Three charges in a plane: a lower bound from the local energy, built term by term

Particles 1 and 2 move in the xy plane with masses 1 and 2 and charges −1 and −1, around a fixed particle 3 of charge 2. The distances of 1 and 2 from 3 are a and b, and from each other u. Throughout, ∇² stands for Σ∇ᵢ²/mᵢ and ∇f·∇g for Σ∇ᵢf·∇ᵢg/mᵢ, summed over the moving particles. E is the ground-state energy. In units with ħ = 1, in which the Coulomb energy of unit charges at unit distance is 1,
  H = −∇²/2 + V, with V = −2/a − 2/b + 1/u.
A large variational calculation gives E ≈ −18.7808 (computed), and the continuum starts at −16. The task is to prove a lower bound without a basis set.

The configurations are |a − b| ≤ u ≤ a + b. The cosines of the triangle's angles at 1, 2 and 3 are c₁ = (a² + u² − b²)/(2au), c₂ = (b² + u² − a²)/(2bu) and c = (a² + b² − u²)/(2ab). The lowest state is unique and has no nodes, so it is a function of a, b and u. With Δ = ∇²,
  |∇a|² = 1, |∇b|² = 1/2, |∇u|² = 3/2, ∇a·∇b = 0, ∇a·∇u = c₁, ∇b·∇u = c₂/2, Δa = 1/a, Δb = 1/(2b), Δu = 3/(2u).

The local energy of φ = exp(−S) is
  W = Hφ/φ = V + ΔS/2 − |∇S|²/2.
For any state ψ of this form, integration by parts gives ⟨ψ|H − W|ψ⟩ = ∫|∇ψ − ψ∇φ/φ|²/2 ≥ 0, so E ≥ inf W (Barta's inequality). Here S must be finite inside the region. It may have cusps, but no kink across a surface, which would add a delta function to W. W is concave in the coefficients of S, so optimizing them is a convex problem with one constraint for each configuration, and only a few constraints are active. Adding a multiple of f to S changes W at the rate Δf/2 − ∇S·∇f. It can raise the best bound by at most its coefficient times the sum of these rates, weighted by the active constraints' Lagrange multipliers. Limits are for ε → 0⁺. Where W diverges, the constraint is that its leading coefficient is not negative, and the rates are those of that coefficient. The rates use the printed coefficients. Multipliers and optimized values are only computed. The multipliers add up to 1, apart from those where W diverges, and negligible ones are left out. “Proved” means that W ≥ the bound, with its denominators cleared, was verified rigorously for all configurations by Bernstein subdivision. Proved bounds are rounded down, and the gaps and their percentages come from the bounds and E as printed.

Start with S = αa + βb + γu, for which
  W = (α − 4)/(2a) + (β − 8)/(4b) + (3γ + 4)/(4u) − α²/2 − β²/4 − 3γ²/4 − αγc₁ − βγc₂/2.
With γ = 0, β = 8 and α = 4, E ≥ −24 is proved, which leaves a gap of 5.2 to the computed E.
At the optimum, the active constraints are:
  (1) a = 0.2, b = 1/ε + 0.2, u = 1/ε (particle 2 far away, in line on the same side of 3): W → −α²/2 + αγ − β²/4 − βγ/2 − 3γ²/4 + 5α/2 − 10, multiplier 1
  (2) a = 0.2 + ε, b = ε, u = 0.2 (particle 2 at 3, in line on the same side of 3): εW → β/4 − 2, multiplier 16
  (3) a = ε, b = 0.2 + ε, u = 0.2 (particle 1 at 3, in line on the same side of 3): εW → α/2 − 2, multiplier 3
Constraint (1) lies on a = ℓ, b = 1/ε + ℓ, u = 1/ε for some ℓ, where
  W → (α − 4)/(2ℓ) − (α − γ)²/2 − (β + γ)²/4.

Each new term comes from a scan of simple ones, with constants sized from the variational wave function. Every candidate in turn is added, with all the coefficients roughly optimized, and one is picked by how much of the gap it closes, with a penalty for a long Δf. The other candidates shown are sampled afterwards, favouring those that gain, but leaving out any that beat it or nearly tie. Pairs of the candidates shown are tried too, though some may be skipped. A pair is kept only if it looks clearly better than those tried that include the term picked and have no tiny coefficient. The search also tries dropping a term that it added earlier, or changing any constant in it. These tries are reported only when they are adopted.

Round 1. About 200 candidates are tried for a term δf, including these:
  f = ab/(a + b), Δf = (a − b)(a³ − 2b³)/(2ab(a + b)³).
  f = bu/(0.2 + b + u), Δf = 3b/(2u(0.2 + b + u)) + u/(2b(0.2 + b + u)) + c₂/(0.2 + b + u) − b(9 + 2c₂)/(2(0.2 + b + u)²) − u(3 + 2c₂)/(2(0.2 + b + u)²) + 2bu(2 + c₂)/(0.2 + b + u)³.
  f = u(a − b)/(2 + a + b).
  f = a/(0.2 + b + u), Δf = 1/(a(0.2 + b + u)) − a/(2b(0.2 + b + u)²) − 3a/(2u(0.2 + b + u)²) − 2c₁/(0.2 + b + u)² + 2a(2 + c₂)/(0.2 + b + u)³.
  f = b²/(a + u), Δf = 2/(a + u) − b²/(a(a + u)²) − 3b²/(2u(a + u)²) − 2bc₂/(a + u)² + b²(5 + 4c₁)/(a + u)³.
One more from the sample is left out, because its weighted sum of rates is unreliable.
With all the coefficients optimized again:
  f | rates at (1), (2), (3) | weighted sum | best δ | bound
  ab/(a + b) | −1.5, 0.25, 0.5 | 4 | 0.72 | −21.9
  bu/(0.2 + b + u) | −1, 0.13, 0 | 1.1 | no gain (meaning under about 1% of what is left to gain)
  u(a − b)/(2 + a + b) | −3, −0.025, 0.050 | −3.3 | no gain
  a/(0.2 + b + u) | 0, −0.31, 0.83 | −2.5 | no gain
  b²/(a + u) | −6.5, 0, −0.5 | −8 | −0.33 | −23.1
Keep ab/(a + b), so that S = αa + βb + γu + δab/(a + b).
With δ = 0.7, γ = 0, β = 7.3 and α = 3.43, E ≥ −21.9 is proved, which leaves a gap of 3.1.
At the optimum, the active constraints are:
  (1) a = 1/ε² + 1/ε, b = 1/ε, u = 1/ε² (both far away, in line on the same side of 3): W → −α²/2 − αγ − β²/4 + βγ/2 − βδ/2 − 3γ²/4 + γδ/2 − δ²/4, multiplier 0.74
  (2) a = 1/ε², b = 1/ε, u = 1/ε² + 1/ε (both far away, in line on opposite sides of 3): W → −α²/2 − αγ − β²/4 − βγ/2 − βδ/2 − 3γ²/4 − γδ/2 − δ²/4, multiplier 0.26
  (3) a = 0.36ε, b = ε, u = 1.36ε (both at 3, in line on opposite sides of 3): εW → 25α/18 + β/4 + 75γ/136 + 30521δ/88434 − 2087/306, multiplier 2.4
  (4) a = ε, b = 0.016ε, u = 1.016ε (both at 3, in line on opposite sides of 3): the coefficient of 1/ε in W, multiplier 0.22

Round 2. About 200 candidates are tried for a term ηf, including these:
  f = ln(2 + a + b), Δf = 1/(a(2 + a + b)) + 1/(2b(2 + a + b)) − 3/(2(2 + a + b)²).
  f = ln(0.5 + a + b), Δf = 1/(a(0.5 + a + b)) + 1/(2b(0.5 + a + b)) − 3/(2(0.5 + a + b)²).
  f = b²/(3 + a + u), Δf = 2/(3 + a + u) − b²/(a(3 + a + u)²) − 3b²/(2u(3 + a + u)²) − 2bc₂/(3 + a + u)² + b²(5 + 4c₁)/(3 + a + u)³.
  f = a/(2 + b + u), Δf = 1/(a(2 + b + u)) − a/(2b(2 + b + u)²) − 3a/(2u(2 + b + u)²) − 2c₁/(2 + b + u)² + 2a(2 + c₂)/(2 + b + u)³.
With all the coefficients optimized again:
  f | rates at (1), (2), (3), (4) | weighted sum | best η | bound
  ln(2 + a + b) | 0, 0, 0.82, 8.1 | 3.8 | 0.66 | −21.2
  ln(0.5 + a + b) | 0, 0, 3.3, 32 | 15 | 0.21 | −21.1
  b²/(3 + a + u) | 0, 0, 0, 0 | 0 | no gain
  a/(2 + b + u) | 0, 0, 0.69, 0.25 | 1.7 | 0.90 | −21.3
Keep ln(0.5 + a + b), so that S = αa + βb + γu + δab/(a + b) + η ln(0.5 + a + b).
With η = 0.2, δ = 1, γ = −0.06, β = 7 and α = 3.1, E ≥ −21.2 is proved, which leaves a gap of 2.4.
At the optimum, the active constraints are:
  (1) a = 0.971, b = 0.057, u = 0.914 (in line on the same side of 3): multiplier 0.66
  (2) a = 0.056, b = 0.122, u = 0.178 (in line on opposite sides of 3): multiplier 0.34
  (3) a = 1/ε + ε, b = ε, u = 1/ε (particle 2 at 3, particle 1 far away, in line on the same side of 3): εW → β/4 + δ/4 − 2, multiplier 1.3

Round 3. About 200 candidates are tried for a term ζf, including these:
  f = ln(0.1 + b), Δf = 5/(b(1 + 10b)²).
  f = a²/(0.2 + b + u), Δf = 4/(0.2 + b + u) − a²/(2b(0.2 + b + u)²) − 3a²/(2u(0.2 + b + u)²) − 4ac₁/(0.2 + b + u)² + 2a²(2 + c₂)/(0.2 + b + u)³.
  f = ln(0.05 + b), Δf = 10/(b(1 + 20b)²).
  f = (u − a)/(0.1 + b), Δf = −1/(a(0.1 + b)) + 3/(2u(0.1 + b)) − (u − a)/(2b(0.1 + b)²) − c₂/(0.1 + b)² + (u − a)/(0.1 + b)³.
  f = (a − b)²/(0.2 + u), Δf = 2(a − b)/(a(0.2 + u)) − (a − b)/(b(0.2 + u)) + 3/(0.2 + u) − 3(a − b)²/(2u(0.2 + u)²) + 2(a − b)(c₂ − 2c₁)/(0.2 + u)² + 3(a − b)²/(0.2 + u)³.
  f = (u − a)²/(0.05 + b), Δf = −2(u − a)/(a(0.05 + b)) + 3(u − a)/(u(0.05 + b)) + (5 − 4c₁)/(0.05 + b) − (u − a)²/(2b(0.05 + b)²) − 2c₂(u − a)/(0.05 + b)² + (u − a)²/(0.05 + b)³.
With all the coefficients optimized again:
  f | rates at (1), (2), (3) | weighted sum | best ζ | bound
  ln(0.1 + b) | −7.9, −12, 2.5 | −6.0 | −0.0065 | −21.05
  a²/(0.2 + b + u) | −5.8, 2.8, −0.25 | −3.2 | −0.15 | −20.72
  ln(0.05 + b) | −19, −18, 5 | −12 | −0.0031 | −21.06
  (u − a)/(0.1 + b) | 41, −38, 0 | 14 | 0.011 | −21.01
  (a − b)²/(0.2 + u) | −6.0, 2.3, −0.5 | −3.8 | −0.36 | −20.14
  (u − a)²/(0.05 + b) | −3.7, −11, 0 | −6.2 | −0.025 | −20.96
Keep (a − b)²/(0.2 + u), so that S = αa + βb + γu + δab/(a + b) + η ln(0.5 + a + b) + ζ(a − b)²/(0.2 + u).
With ζ = −0.36, η = 0.3, δ = 0.25, γ = −0.3, β = 7.15 and α = 3.17, E ≥ −20.17 is proved, which leaves a gap of 1.4.
At the optimum, the active constraints are:
  (1) a = 0.354, b = 0.063, u = 0.333 (66° apart as seen from 3): multiplier 0.86
  (2) a = 0.064, b = 0.137, u = 0.201 (in line on opposite sides of 3): multiplier 0.14
  (3) a = ε², b = ε + ε², u = ε (both at 3, in line on the same side of 3): ε²W → α/2 + δ/2 + η − 2, multiplier 1.4
  (4) a = ε + ε², b = ε², u = ε (both at 3, in line on the same side of 3): ε²W → β/4 + δ/4 + η/2 − 2, multiplier 1.1

Round 4. About 190 candidates are tried for a term κf, including these:
  f = ln(0.05 − a + b + u), Δf = −1/(a(0.05 − a + b + u)) + 1/(2b(0.05 − a + b + u)) + 3/(2u(0.05 − a + b + u)) − (3 − 2c₁ + c₂)/(0.05 − a + b + u)².
  f = bu/(0.5 + b + u)², Δf = 3b/(2u(0.5 + b + u)²) + u/(2b(0.5 + b + u)²) + c₂/(0.5 + b + u)² − b(9 + 2c₂)/(0.5 + b + u)³ − u(3 + 2c₂)/(0.5 + b + u)³ + 6bu(2 + c₂)/(0.5 + b + u)⁴.
  f = bu/(1 + a + b + u), Δf = 3b/(2u(1 + a + b + u)) + u/(2b(1 + a + b + u)) + c₂/(1 + a + b + u) − bu/(a(1 + a + b + u)²) − b(9 + 4c₁ + 2c₂)/(2(1 + a + b + u)²) − u(3 + 2c₂)/(2(1 + a + b + u)²) + 2bu(3 + 2c₁ + c₂)/(1 + a + b + u)³.
  f = bu/(0.3 + a + b + u).
With all the coefficients optimized again:
  f | rates at (1), (2), (3), (4) | weighted sum | best κ | bound
  ln(0.05 − a + b + u) | −25, −39, −10, 5 | −35 | −0.0011 | −20.11
  bu/(0.5 + b + u)² | −0.59, −1.1, 0, 0 | −0.66 | −0.92 | −19.69
  bu/(1 + a + b + u) | −0.13, −0.47, 0, 0 | −0.18 | −0.59 | −20.07
  bu/(0.3 + a + b + u) | −0.26, −1.2, 0, 0 | −0.39 | −0.60 | −19.99
Keep bu/(0.5 + b + u)², so that S = αa + βb + γu + δab/(a + b) + η ln(0.5 + a + b) + ζ(a − b)²/(0.2 + u) + κbu/(0.5 + b + u)².
With κ = −0.9, ζ = −0.43, η = 0.41, δ = 0.1, γ = −0.42, β = 7.33 and α = 3.08, E ≥ −19.72 is proved, which leaves a gap of 0.94.
At the optimum, the active constraints are:
  (1) a = 0.269, b = 0.052, u = 0.259 (73° apart as seen from 3): multiplier 0.58
  (2) a = 0.096, b = 0.263, u = 0.235 (63° apart as seen from 3): multiplier 0.31
  (3) a = 1/ε², b = 1/ε, u = 1/ε² + 1/ε (both far away, in line on opposite sides of 3): multiplier 0.11
  (4) a = 0.6 + ε, b = ε, u = 0.6 (particle 2 at 3, in line on the same side of 3): εW → β/4 + δ/4 − 3ζ/8 + 5η/22 + 15κ/121 − 2, multiplier 3
  (5) a = ε², b = ε + ε², u = ε (both at 3, in line on the same side of 3): ε²W → α/2 + δ/2 + η − 2, multiplier 0.81

Round 5. The term ab/(a + b) now adds little, as the others alone can reach −19.72.
Drop it, so that S = αa + βb + γu + η ln(0.5 + a + b) + ζ(a − b)²/(0.2 + u) + κbu/(0.5 + b + u)².
With κ = −0.9, ζ = −0.47, η = 0.46, γ = −0.41, β = 7.324 and α = 3.08, E ≥ −19.75 is proved, which leaves a gap of 0.97.
At the optimum, the active constraints are:
  (1) a = 0.278, b = 0.079, u = 0.261 (69° apart as seen from 3): multiplier 0.71
  (2) a = 0.117, b = 0.273, u = 0.246 (64° apart as seen from 3): multiplier 0.21
  (3) a = 1/ε², b = 1/ε, u = 1/ε² + 1/ε (both far away, in line on opposite sides of 3): W → −α²/2 − αγ − αζ − β²/4 − βγ/2 + 3βζ/2 − 3γ²/4 + γζ/2 − 11ζ²/4, multiplier 0.08
  (4) a = 0.6 + ε, b = ε, u = 0.6 (particle 2 at 3, in line on the same side of 3): εW → β/4 − 3ζ/8 + 5η/22 + 15κ/121 − 2, multiplier 6
  (5) a = ε², b = ε + ε², u = ε (both at 3, in line on the same side of 3): ε²W → α/2 + η − 2, multiplier 1.7

Round 6. About 190 candidates are tried for a term δf, including these:
  f = au/(0.3 + a + u), Δf = 3a/(2u(0.3 + a + u)) + u/(a(0.3 + a + u)) + 2c₁/(0.3 + a + u) − a(9 + 4c₁)/(2(0.3 + a + u)²) − u(3 + 2c₁)/(0.3 + a + u)² + au(5 + 4c₁)/(0.3 + a + u)³.
  f = u²/(2 + a + b)², Δf = 6/(2 + a + b)² − 2u²/(a(2 + a + b)³) − u²/(b(2 + a + b)³) − 4u(2c₁ + c₂)/(2 + a + b)³ + 9u²/(2 + a + b)⁴.
  f = ln(0.3 + b² + u²), Δf = 40(6 + 5a² + 10b²)/(3 + 10b² + 10u²)².
  f = bu/(b + u), Δf = −(2a²bu − 3b⁴ + b³u − bu³ − u⁴)/(2bu(b + u)³).
  f = ln(0.1 + b² + u²), Δf = 40(2 + 5a² + 10b²)/(1 + 10b² + 10u²)².
With all the coefficients optimized again:
  f | rates at (1), (2), (3), (4), (5) | weighted sum | best δ | bound
  au/(0.3 + a + u) | −0.092, −0.56, −2.1, 0, 0 | −0.35 | −0.033 | −19.71
  u²/(2 + a + b)² | 0.28, 0.30, 0, −0.010, 0 | 0.20 | 0.85 | −19.59
  ln(0.3 + b² + u²) | 4.4, −0.14, 0, 0, 0 | 3.1 | 0.13 | −19.52
  bu/(b + u) | −1.6, −1.0, −4.2, 0.25, 0 | −0.18 | −0.11 | −19.71
  ln(0.1 + b² + u²) | 5.7, −3.4, 0, 0, 0 | 3.3 | 0.024 | −19.68
Keep ln(0.3 + b² + u²), so that S = αa + βb + γu + η ln(0.5 + a + b) + ζ(a − b)²/(0.2 + u) + κbu/(0.5 + b + u)² + δ ln(0.3 + b² + u²).
With δ = 0.13, κ = −0.6, ζ = −0.56, η = 0.5, γ = −0.65, β = 7.02 and α = 3, E ≥ −19.55 is proved, which leaves a gap of 0.77.
At the optimum, the active constraints are:
  (1) a = 0.145, b = 0.295, u = 0.252 (59° apart as seen from 3): multiplier 0.67
  (2) a = 0.211, b = 0.052, u = 0.203 (74° apart as seen from 3): multiplier 0.18
  (3) a = 0.483, b = 0.021, u = 0.504 (in line on opposite sides of 3): multiplier 0.15
  (4) a = ε + ε², b = ε², u = ε (both at 3, in line on the same side of 3): ε²W → β/4 + η/2 − 2, multiplier 1.5
  (5) a = ε², b = ε + ε², u = ε (both at 3, in line on the same side of 3): ε²W → α/2 + η − 2, multiplier 1.3

Round 7. About 190 candidates are tried for a term νf, including these:
  f = au/(0.3 + a + u)², Δf = 3a/(2u(0.3 + a + u)²) + u/(a(0.3 + a + u)²) + 2c₁/(0.3 + a + u)² − a(9 + 4c₁)/(0.3 + a + u)³ − 2u(3 + 2c₁)/(0.3 + a + u)³ + 3au(5 + 4c₁)/(0.3 + a + u)⁴.
  f = au/(a + u), Δf = (3a⁴ + a³u − 4ab²u + 2au³ + 2u⁴)/(2au(a + u)³).
  f = (u − a)/(0.3 + a + u), Δf = −1/(a(0.3 + a + u)) + 3/(2u(0.3 + a + u)) − (u − a)/(a(0.3 + a + u)²) − 3(u − a)/(2u(0.3 + a + u)²) − 1/(0.3 + a + u)² + (5 + 4c₁)(u − a)/(0.3 + a + u)³.
  f = au/(0.3 + a + b + u).
  f = (u − a)²/(0.3 + a + u)², Δf = −2(u − a)/(a(0.3 + a + u)²) + 3(u − a)/(u(0.3 + a + u)²) + (5 − 4c₁)/(0.3 + a + u)² − 2(u − a)²/(a(0.3 + a + u)³) − 3(u − a)²/(u(0.3 + a + u)³) − 4(u − a)/(0.3 + a + u)³ + 3(5 + 4c₁)(u − a)²/(0.3 + a + u)⁴.
  f = b²/(0.3 + a + b + u), Δf = 2/(0.3 + a + b + u) − b²/(a(0.3 + a + b + u)²) − 3b²/(2u(0.3 + a + b + u)²) − b(5 + 4c₂)/(2(0.3 + a + b + u)²) + 2b²(3 + 2c₁ + c₂)/(0.3 + a + b + u)³.
With all the coefficients optimized again:
  f | rates at (1), (2), (3), (4), (5) | weighted sum | best ν | bound
  au/(0.3 + a + u)² | −1.7, −0.79, −0.71, 0, 0 | −1.4 | −0.27 | −19.32
  au/(a + u) | −1.7, −0.10, −1.7, 0, 0.5 | −0.76 | −0.065 | −19.49
  (u − a)/(0.3 + a + u) | 1.4, 1.4, −2.9, 0, −1.7 | −1.5 | −0.076 | −19.46
  au/(0.3 + a + b + u) | −0.35, 0.30, −2.7, 0, 0 | −0.59 | −0.20 | −19.45
  (u − a)²/(0.3 + a + u)² | 5.5, 1.1, 0.20, 0, 0 | 3.9 | 0.055 | −19.42
  b²/(0.3 + a + b + u) | −1.0, 0.70, 0.62, 0, 0 | −0.45 | −0.66 | −19.40
Keep au/(0.3 + a + u)², so that S = αa + βb + γu + η ln(0.5 + a + b) + ζ(a − b)²/(0.2 + u) + κbu/(0.5 + b + u)² + δ ln(0.3 + b² + u²) + νau/(0.3 + a + u)².
With ν = −0.27, δ = 0.11, κ = −0.7, ζ = −0.55, η = 0.53, γ = −0.59, β = 7.06 and α = 2.96, E ≥ −19.35 is proved, which leaves a gap of 0.57.

So far, S = 2.96a + 7.06b − 0.59u + 0.53 ln(0.5 + a + b) − 0.55(a − b)²/(0.2 + u) − 0.7bu/(0.5 + b + u)² + 0.11 ln(0.3 + b² + u²) − 0.27au/(0.3 + a + u)²
gives E ≥ −19.35. The gap is 11% of the first one, and 20% of the binding energy. Optimized, all the terms give −19.32, and leaving out one that was added earlier would give:
  without ln(0.5 + a + b): −24.0
  without (a − b)²/(0.2 + u): −24.0
  without bu/(0.5 + b + u)²: −19.71
  without ln(0.3 + b² + u²): −19.58

The search went further. Those steps are left out, as each gained little or was not proved, but they did lead to a better bound. The best one proved is E ≥ −19.27, which leaves a gap of 0.49, and comes from
  S = 2.942a + 7.073b − 0.39u + 0.53 ln(0.5 + a + b) − 0.54(a − b)²/(0.2 + u) − 0.8bu/(0.5 + b + u)² + 0.11 ln(0.3 + b² + u²) − 0.3au/(0.3 + a + u)² − 0.5u/(2 + a + b).